Bounding an observable with 2-RDM conditions: 7 electrons in 6 orbitals of CH₂=CH···H···SCH₃ with H1 1.31 Å from C2 and 1.56 Å from S

The reacting complex CH₂=CH···H···SCH₃, with H1 1.31 Å from C2 and 1.56 Å from S, in a straight line. Its heavy atoms lie in the xy plane. Bond lengths in Å: C2–C3 1.32. We keep 7 electrons in 6 atom-centred combinations of ROHF/6-31G orbitals of the doublet, and freeze the other 34. They are 1 = s(H1), 2 = sp(C2), 3 = p(S), 4 = pz(C2), 5 = pz(C3), 6 = pz(S).

H = Σ h_pq E_pq + ½ Σ (pq|rs)(E_pq E_rs − δ_qr E_ps), where E_pq = a_p†a_q + b_p†b_q, and a and b annihilate up and down electrons. Our bounds are for this finite model, defined by these rounded integrals, with h_pq = h_qp, (pq|rs) = (qp|rs) = (rs|pq) and all others zero. All energies are in millihartree.
h11 = −2358, h22 = −2310, h33 = −2127, h44 = −2108, h55 = −1625, h66 = −2057, h12 = −315, h13 = 263, h23 = 18, h45 = −125, h46 = −11, h56 = 1
(11|11) = 873, (11|22) = 455, (11|33) = 355, (11|44) = 354, (11|55) = 219, (11|66) = 299, (22|22) = 714, (22|33) = 216, (22|44) = 579, (22|55) = 313, (22|66) = 198, (33|33) = 501, (33|44) = 188, (33|55) = 143, (33|66) = 431, (44|44) = 611, (44|55) = 330, (44|66) = 176, (55|55) = 610, (55|66) = 136, (66|66) = 468
(12|12) = 11, (13|13) = 8, (14|14) = 3, (16|16) = 3, (23|23) = 2, (24|24) = 57, (25|25) = 2, (26|26) = 2, (36|36) = 29, (45|45) = 6
(11|12) = 1, (11|13) = −21, (11|23) = −12, (11|45) = −6, (11|46) = 3, (22|12) = −8, (22|13) = −2, (22|23) = −19, (22|45) = −18, (22|46) = −2, (22|56) = 1, (33|12) = −5, (33|13) = 1, (33|23) = −8, (33|45) = −1, (33|46) = −1, (44|12) = −15, (44|13) = −3, (44|23) = −13, (44|45) = −13, (44|46) = −3, (44|56) = 1, (55|12) = −6, (55|13) = −3, (55|23) = −1, (55|45) = −13, (55|46) = −1, (66|12) = −3, (66|13) = 5, (66|23) = −6, (66|45) = −1, (66|46) = −2
(12|13) = 1, (12|23) = 1, (12|45) = 1, (12|46) = 1, (13|46) = −1, (14|16) = 1, (14|26) = 1, (14|36) = −2, (15|24) = 1, (16|24) = 2, (16|26) = −1, (16|36) = 1, (23|45) = 1, (24|25) = −5, (24|34) = −3, (24|36) = −2, (26|36) = −2

We want two-sided bounds on A = n3, the number of electrons in p(S), in the lowest doublet. Which conditions matter for it? The variational 2-RDM (two-electron reduced density matrix) lower bound, or bootstrap, is a semidefinite program. Its unknowns are the one- and two-body moments (expectation values), and it minimizes ⟨H⟩ under conditions that the true state meets. The moments that it finds, the minimizer, need not be those of any state. They can be taken real, and averaged over spin rotations and the changes of orbitals' signs that leave H unchanged. For an open shell, averaging over rotations makes the program smaller but the bound weaker. We start with the sum rules ⟨N⟩ = 7, ⟨E_pq N⟩ = 7⟨E_pq⟩ and ⟨S²⟩ = ¾, and with ⟨O†O⟩ ≥ 0 for every O that removes two electrons (the P condition), adds two (Q) or moves one (G). To bound A, we minimize ⟨A⟩ or ⟨−A⟩ instead, with the ceiling ⟨H⟩ ≤ −9496.46, which is just above the energy of the trial state. At each step we try further conditions, going on to larger ones, up to a limit, if none gains much. We shortlist them by their results, and from that list keep the cheapest that narrows the range at least three quarters as much as the best. Tables also give the gain in the energy bound.

For orbital 1, say, α1 = a1†a1, β1 = b1†b1, α1′ = 1 − α1, n1 = E11, m1 = 2 − n1, q1 = n1 − 1, S1 is its spin, and z1 and s1 project on zero and single occupation. A configuration lists the number of electrons in each orbital. We compare with a trial state, here the lowest doublet eigenvector, at −9496.469. Its main configurations, with their weights rounded down, are 111112 35.6%, 021112 10.8%, 201112 8.1%, 111022 7.6%, 111202 7.6%, 012112 7.2%. Numbers are computed in floating point unless they are called proved. Proved bounds are rounded outwards. Unproved energies and gains can be off by 1 in their last digit, as we round them so that they add up. Working uses the printed numbers, an expectation value given without working uses the unrounded moments, and a 0 may be a small number rounded.

The trial state has ⟨A⟩ = 1.0737. Adding λA to H, made Hermitian, would change its energy by λ⟨A⟩ − ½χλ² to second order, with χ = 0.757 per hartree. So actual states with a small extra energy g can shift ⟨A⟩ by about √(2χg). P, Q and G bound the energy by −9503.734, which is g = 7.274 below the ceiling, and that suggests a range of ±0.1049. Diagonalizing H + λA for all λ shows that actual doublet states within that g shift it by −0.1001 and +0.1310 at most.

Step 1. The range is 0.9765 to 1.2398, a width of 0.2633. We always look at the end that is further from the trial state's value. Here that is the upper end, the minimizer of ⟨−A⟩. We show a few of the moments, rounded, in units of 10⁻⁴. We mostly pick ones that differ a lot from the trial state's, or that A or a test below depends on.
moment | meaning | trial state | minimizer
m6 | holes in pz(S) | 22 | 1465
n3 | electrons in p(S) | 10737 | 12398
q3 | excess electrons in p(S) | 737 | 2398
S2·S3 | spin correlation of sp(C2) and p(S) | 1114 | 890
S5·S6 | spin correlation of pz(C3) and pz(S) | −10 | 60
E31 | an electron from s(H1) to p(S) | −5453 | −5555
E31m1 | an electron from s(H1) to p(S), times holes in s(H1) | −3131 | −3288
Against the trial state, the minimizer changes the terms of H that move no electrons by −6.75. Among the others, it saves most on moving an electron from s(H1) to p(S) (−5.24), then an electron from sp(C2) to p(S) (−2.84).

In the first two steps we search separately for broken equations ⟨[H, E_pq]⟩ = 0, and may reserve a numbered test for one of them, even if other kinds of test promise more. To find the other numbered tests, we scan thousands of simple inequalities at the minimizer, and pick a few that it breaks, favouring short ones with a large estimated gain.

(1) An eigenstate's energy doesn't change to first order when s(H1) is rotated into p(S), so ⟨[H, E31]⟩ = 0. We write out the commutator's largest terms, with the moments as plain numbers, and add the others last.
⟨[H, E31]⟩ = ⟨−514 E31 + 502 E31m1 − 253.5 q3 + 130 E31n3 + 253.5 q1 − 26 E21 + 21 s1 + …⟩ = −514(−0.5555) + 502(−0.3288) − 253.5(0.2398) + 130(−0.3751) + 253.5(−0.1243) − 26(0.7787) + 21(0.5906) + (−6.26) ≈ −34.7, which is impossible.

(2) While pz(S) holds one electron, the other orbitals have spin 0 or 1, to make ½ in all. Then S6·S = ½(S² + S6² − (S − S6)²) is ¾ or −¼. So S6·S ≤ ¾ s6.
⟨S6·S⟩ = ⟨¾ s6 + S1·S6 + S2·S6 + S3·S6 + S4·S6 + S5·S6⟩ = ¾(1455) + 9 + 13 + 13 + 11 + 60 ≈ 1197
⟨¾ s6 − S6·S⟩ = ¾(1455) − 1197 ≈ −106, which is impossible. The trial state gives 13.3.

(3) An odd number of electrons in s(H1), sp(C2) and p(S) leaves a net spin. With Y = q1 + q2 + q3 and T = S1 + S2 + S3, Y + 2Tz is odd, so its square is at least 1, and averaging over rotations gives 3Y² + 4T² ≥ 3.
⟨Y²⟩ = ⟨3 − s1 − s2 − s3 + 2 q1q2 + 2 q1q3 + 2 q2q3⟩ = 30000 − 5906 − 6624 − 6609 + 2(−2631) + 2(−1766) + 2(−297) = 1473
⟨T²⟩ = ⟨¾ s1 + ¾ s2 + ¾ s3 + 2 S1·S2 + 2 S1·S3 + 2 S2·S3⟩ = ¾(5906) + ¾(6624) + ¾(6609) + 2(−3224) + 2(−1919) + 2(890) ≈ 5848
⟨3Y² + 4T² − 3⟩ = 3(1473) + 4(5848) − 30000 = −2189, which is impossible. The trial state gives 67.

Erdahl's T2 condition is ⟨O†O + OO†⟩ ≥ 0 for any sum O of products of a creator followed by two annihilators. The three-body terms cancel. T2′ extends T2 by letting each of its two squares add its own single annihilators, on any of the same orbitals, to O. Braces limit O to some orbitals. Doublet or quartet limits O to that spin. We can ask that a few orbitals have a positive reduced density matrix, with only the electron numbers and spins that the other orbitals can complete. Its higher moments are new unknowns, shared with any other condition on those orbitals. The Brillouin conditions are ⟨[H, E_pq]⟩ = 0, which holds in any eigenstate.
A condition's cost is its number of Lagrange multipliers: one for an equation or inequality, and r(r + 1)/2 for each spin block with r rows, which makes 2034 for P, Q and G.
To search for good orbitals for a type of condition, we estimate the gains of many choices for the end that we look at, solve with up to three of the most promising, and list the best for that end. Other candidates may just take the orbitals of a numbered test. In all we solve with 12 conditions, and list 8.
condition | cost | energy gain | least ⟨A⟩ | greatest ⟨A⟩ | width
(1) alone | 1 | 0.000 | 1.0171 | 1.2250 | 0.2079
(2) alone | 1 | 0.000 | 0.9765 | 1.2384 | 0.2619
(2) for every choice of orbitals | 6 | 0.000 | 0.9765 | 1.2384 | 0.2619
Brillouin conditions | 15 | 0.000 | 1.0432 | 1.2186 | 0.1754
(3) for every choice of orbitals | 20 | 1.554 | 0.9857 | 1.2120 | 0.2263
quartet T2 on {1,2,3} | 45 | 1.822 | 0.9887 | 1.1951 | 0.2064
T2′ on {1,2} | 81 | 0.000 | 0.9765 | 1.2398 | 0.2633
density matrix of {1,2,3} | 104 | 2.104 | 0.9914 | 1.1891 | 0.1977
The Brillouin conditions close 0% of the energy gap, but 33% of the range. We keep the Brillouin conditions.

Step 2. We look at the upper end, the minimizer of ⟨−A⟩.
moment | meaning | trial state | minimizer
m6 | holes in pz(S) | 22 | 1748
n3 | electrons in p(S) | 10737 | 12186
q3m6 | excess electrons in p(S) times holes in pz(S) | 8 | 1543
S2·S4 | spin correlation of sp(C2) and pz(C2) | 316 | 434
E32 | an electron from sp(C2) to p(S) | −620 | 116

(4) Let T = S4 + S5, the spin of pz(C2) and pz(C3), and R = S − T. They must couple to spin ½, so T·S = ½(S² + T² − R²) is 0 if T² = 0, and otherwise has these ranges: T² = ¾, −¼ to ¾; T² = 2, −½ to 1. So T² − T·S ≥ 0.
⟨T·R⟩ = ⟨S1·S4 + S2·S4 + S3·S4 + S4·S6 + S1·S5 + S2·S5 + S3·S5 + S5·S6⟩ = −146 + 434 + 186 + 9 + 123 + (−385) + (−101) + 67 = 187
With T·S = T² + T·R, ⟨T² − T·S⟩ = ⟨−T·R⟩ = −187, which is impossible. The trial state gives 65.

(5) An odd number of electrons in s(H1), sp(C2), p(S) and pz(S) leaves a net spin. With Y = q1 + q2 + q3 − m6 and T = S1 + S2 + S3 − S6, Y + 2Tz is odd, so 3Y² + 4T² ≥ 3.
⟨Y²⟩ = ⟨3 + m6 − s1 − s2 − s3 + 2 z6 + 2 q1q2 + 2 q1q3 − 2 q1m6 + 2 q2q3 − 2 q2m6 − 2 q3m6⟩ = 30000 + 1748 − 5953 − 6529 − 6639 + 2(5) + 2(−2749) + 2(−1634) − 2(−295) + 2(−178) − 2(445) − 2(1543) = 129
⟨T²⟩ = ⟨¾ s1 + ¾ s2 + ¾ s3 + ¾ s6 + 2 S1·S2 + 2 S1·S3 − 2 S1·S6 + 2 S2·S3 − 2 S2·S6 − 2 S3·S6⟩ = ¾(5953) + ¾(6529) + ¾(6639) + ¾(1739) + 2(−3312) + 2(−1885) − 2(6) + 2(838) − 2(12) − 2(17) = 6857
⟨3Y² + 4T² − 3⟩ = 3(129) + 4(6857) − 30000 = −2185, which is impossible. The trial state gives 164.

T1 is like T2, but for products of three annihilators. Three sets in braces give the orbitals for each of O's three factors. A triangle inequality says that the probabilities of an occupation pattern on three spin orbitals and of its opposite have a nonnegative sum.
We solve with 14 conditions, and list 8.
condition | cost | energy gain | least ⟨A⟩ | greatest ⟨A⟩ | width
(4) alone | 1 | 0.750 | 1.0460 | 1.2091 | 0.1631
(5) alone | 1 | 1.008 | 1.0468 | 1.2040 | 0.1572
(4) for every choice of orbitals | 15 | 0.750 | 1.0460 | 1.2091 | 0.1631
T2 on {1,2,3}†{2}{1,3} | 99 | 1.358 | 1.0484 | 1.1837 | 0.1353
density matrix of {1,2,3} | 104 | 2.104 | 1.0514 | 1.1657 | 0.1143
quartet T2 on {1,2,3}†{1,3,4}{2,3,4} | 171 | 1.822 | 1.0497 | 1.1726 | 0.1229
T1 on {1,2,3,6} | 220 | 2.018 | 1.0508 | 1.1727 | 0.1219
all triangle inequalities | 440 | 1.554 | 1.0478 | 1.1902 | 0.1424
We keep the density matrix of {1,2,3}.

Step 3. We look at the upper end, the minimizer of ⟨−A⟩.
moment | meaning | trial state | minimizer
m6 | holes in pz(S) | 22 | 1100
n3 | electrons in p(S) | 10737 | 11657
q3 | excess electrons in p(S) | 737 | 1657
S2·S4 | spin correlation of sp(C2) and pz(C2) | 316 | 554
E32 | an electron from sp(C2) to p(S) | −620 | −179

(6) This tests the amplitude for moving two electrons from s(H1) and pz(C2) to sp(C2) and pz(C3) with the T1 operators u = b2a4a5, v = a1a4b4 and w = a2a4b5, writing (u,v) for ⟨u†v + vu†⟩.
(u,u) = ⟨β2α4α5 + β2′α4′α5′⟩ = ⟨¼ + ¼ q2q4 + ¼ q2q5 + ¼ q4q5 − ⅓ S2·S4 − ⅓ S2·S5 + ⅓ S4·S5⟩ = 2500 + ¼(−367) + ¼(314) + ¼(−2947) − ⅓(554) − ⅓(−566) + ⅓(−5208) = 18
(v,v) = ⟨α1α4β4 + α1′α4′β4′⟩ = ⟨½ − ½ s4 + ½ q1q4⟩ = 5000 − ½(6991) + ½(65) = 1537
(w,w) = ⟨α2α4β5 + α2′α4′β5′⟩ = ⟨¼ + ¼ q2q4 + ¼ q2q5 + ¼ q4q5 + ⅓ S2·S4 − ⅓ S2·S5 − ⅓ S4·S5⟩ = 2500 + ¼(−367) + ¼(314) + ¼(−2947) + ⅓(554) − ⅓(−566) − ⅓(−5208) ≈ 3859
(u,v) = ⟨−a5†b2†b4a1⟩ = ⟨−⅙ E21E54 − ⅓ E51E24⟩ = −⅙(7758) − ⅓(−3522) = −119
(u,w) = ⟨−a2†b5†b2a5⟩ = ⟨⅔ S2·S5⟩ = ⅔(−566) ≈ −377
(v,w) = ⟨a2†b5†b4a1⟩ = ⟨⅓ E21E54 + ⅙ E51E24⟩ = ⅓(7758) + ⅙(−3522) = 1999
For O = 5u − v + w, (O,O) = 25(18) + 1537 + 3859 − 10(−119) + 10(−377) − 2(1999) = −732, which is impossible. The trial state gives 460.

We solve with 11 conditions, and list 6.
condition | cost | energy gain | least ⟨A⟩ | greatest ⟨A⟩ | width
T1 on {4}{1,2}{4,5} | 24 | 0.496 | 1.0520 | 1.1571 | 0.1051
density matrix of {2,4,5} | 104 | 0.901 | 1.0552 | 1.1516 | 0.0964
doublet T1 on {4}{2,4,5}{1,2,5,6} | 136 | 0.679 | 1.0528 | 1.1546 | 0.1018
density matrices of {1,2,4}, {2,4,5} and {4,5,6} | 312 | 1.700 | 1.0562 | 1.1394 | 0.0832
all triangle inequalities | 440 | 0.001 | 1.0514 | 1.1657 | 0.1143
quartet T2 on {1,2,4,5,6}†{1,4,5}{2,4,5} | 465 | 0.570 | 1.0521 | 1.1559 | 0.1038
We keep the density matrices of {1,2,4}, {2,4,5} and {4,5,6}.

Step 4. We look at the upper end, the minimizer of ⟨−A⟩.
moment | meaning | trial state | minimizer
m6 | holes in pz(S) | 22 | 786
n3 | electrons in p(S) | 10737 | 11394
q3 | excess electrons in p(S) | 737 | 1394
E32 | an electron from sp(C2) to p(S) | −620 | −321
E46 | an electron from pz(S) to pz(C2) | 434 | 586

We solve with 18 conditions, and list 8.
condition | cost | energy gain | least ⟨A⟩ | greatest ⟨A⟩ | width
T2′ on {1,2} | 81 | 0.000 | 1.0562 | 1.1394 | 0.0832
density matrix of {1,2,5} | 104 | 0.000 | 1.0562 | 1.1394 | 0.0832
doublet T1 on {2,4}{1,2,3,5}{1,3,4,5} | 528 | 0.556 | 1.0582 | 1.1315 | 0.0733
T1 on {2,4}{1,2,3}{1,2,3,5,6} | 808 | 0.850 | 1.0584 | 1.1272 | 0.0688
density matrix of {1,2,3,4} | 846 | 1.922 | 1.0637 | 1.1084 | 0.0447
T1 on {1,2,3,4,5} | 875 | 0.930 | 1.0592 | 1.1258 | 0.0666
density matrices of {1,2,3,4} and {1,2,3,5} | 1692 | 2.243 | 1.0647 | 1.1043 | 0.0396
quartet T2 on {1,2,3,4,5,6}†{1,3,4,5}{2,3,4,5} | 1830 | 0.869 | 1.0596 | 1.1269 | 0.0673
We keep the density matrix of {1,2,3,4}.

Step 5. We look at the upper end, the minimizer of ⟨−A⟩.
moment | meaning | trial state | minimizer
m6 | holes in pz(S) | 22 | 410
n3 | electrons in p(S) | 10737 | 11084
q3q4 | excess electrons in p(S) times excess electrons in pz(C2) | 152 | 166
S3·S4 | spin correlation of p(S) and pz(C2) | 211 | 399
E31 | an electron from s(H1) to p(S) | −5453 | −5482

(7) This tests the amplitude for moving two electrons from p(S) and pz(C2) to s(H1) and pz(C3) with the T2 operators u = a3†a4a5, v = b1†a4b4 and w = b3†b4a5.
(u,u) = ⟨α3′α4α5 + α3α4′α5′⟩ = ⟨¼ − ¼ q3q4 − ¼ q3q5 + ¼ q4q5 − ⅓ S3·S4 − ⅓ S3·S5 + ⅓ S4·S5⟩ = 12
(v,v) = ⟨β1′α4β4 + β1α4′β4′⟩ = ⟨½ − ½ s4 − ½ q1q4⟩ = 1479
(w,w) = ⟨β3′β4α5 + β3β4′α5′⟩ = ⟨¼ − ¼ q3q4 − ¼ q3q5 + ¼ q4q5 − ⅓ S3·S4 + ⅓ S3·S5 − ⅓ S4·S5⟩ = 3226
(u,v) = ⟨a5†b1†b4a3⟩ = ⟨⅙ E13E54 + ⅓ E53E14⟩ = −8
(u,w) = ⟨a3†b4†b3a4⟩ = ⟨−⅔ S3·S4⟩ = −266
(v,w) = ⟨a5†b1†b3a4⟩ = ⟨⅓ E13E54 + ⅙ E53E14⟩ = −1292
For O = 9u + v + w, (O,O) = 81(12) + 1479 + 3226 + 18(−8) + 18(−266) + 2(−1292) = −1839, which is impossible. The trial state gives 1200.

The stability condition is ⟨[O†, [H, O]]⟩ ≥ 0 for every combination O of the E_pq, which keeps N and S and so can't lower the energy.
We solve with 13 conditions, and list 9.
condition | cost | energy gain | least ⟨A⟩ | greatest ⟨A⟩ | width
T2 on {1,3}†{4}{4,5} | 24 | 0.040 | 1.0638 | 1.1072 | 0.0434
density matrix of {3,4,5} | 104 | 0.109 | 1.0641 | 1.1056 | 0.0415
doublet T2 on {1,2,3}†{4,5}{5,6} | 231 | 0.316 | 1.0645 | 1.1031 | 0.0386
T2 on {1,2,3}†{4,5}{5,6} | 276 | 0.316 | 1.0645 | 1.1031 | 0.0386
density matrices of {1,2,5}, {1,2,6} and {3,4,5} | 312 | 0.109 | 1.0642 | 1.1056 | 0.0414
stability condition | 666 | 0.000 | 1.0637 | 1.1084 | 0.0447
density matrices of {1,2,3,6} and {2,3,4,5} | 1692 | 1.118 | 1.0681 | 1.0848 | 0.0167
all of T1 | 2695 | 0.719 | 1.0665 | 1.0932 | 0.0267
quartet T2 on {2,3,4,5,6}†{1,3,4,5,6}{2,3,4,5,6} | 2850 | 0.217 | 1.0644 | 1.1038 | 0.0394
We keep the density matrices of {1,2,3,6} and {2,3,4,5}.

For comparison, we add whole conditions to P, Q and G in place of ours.
condition | cost | energy gap | width | width with the Brillouin conditions too
all of T1 | 2695 | 1.958 | 0.1159 | 0.0580
all of T2′ | 30201 | 0.198 | 0.0354 | 0.0094

For the member of the multiplet with Sz = S, which S₊ annihilates, instead of the average over rotations, P, Q and G alone would cost 5772 and leave an energy gap of 2.584.

For the conditions that we kept, the Lagrange multipliers write A and −A as constants plus terms with nonnegative expectation values (sum-of-squares certificates, too long to print). Rounding them and the trial state, checking in exact arithmetic and rounding the result outwards proves 1.0680 ≤ ⟨A⟩ ≤ 1.0848.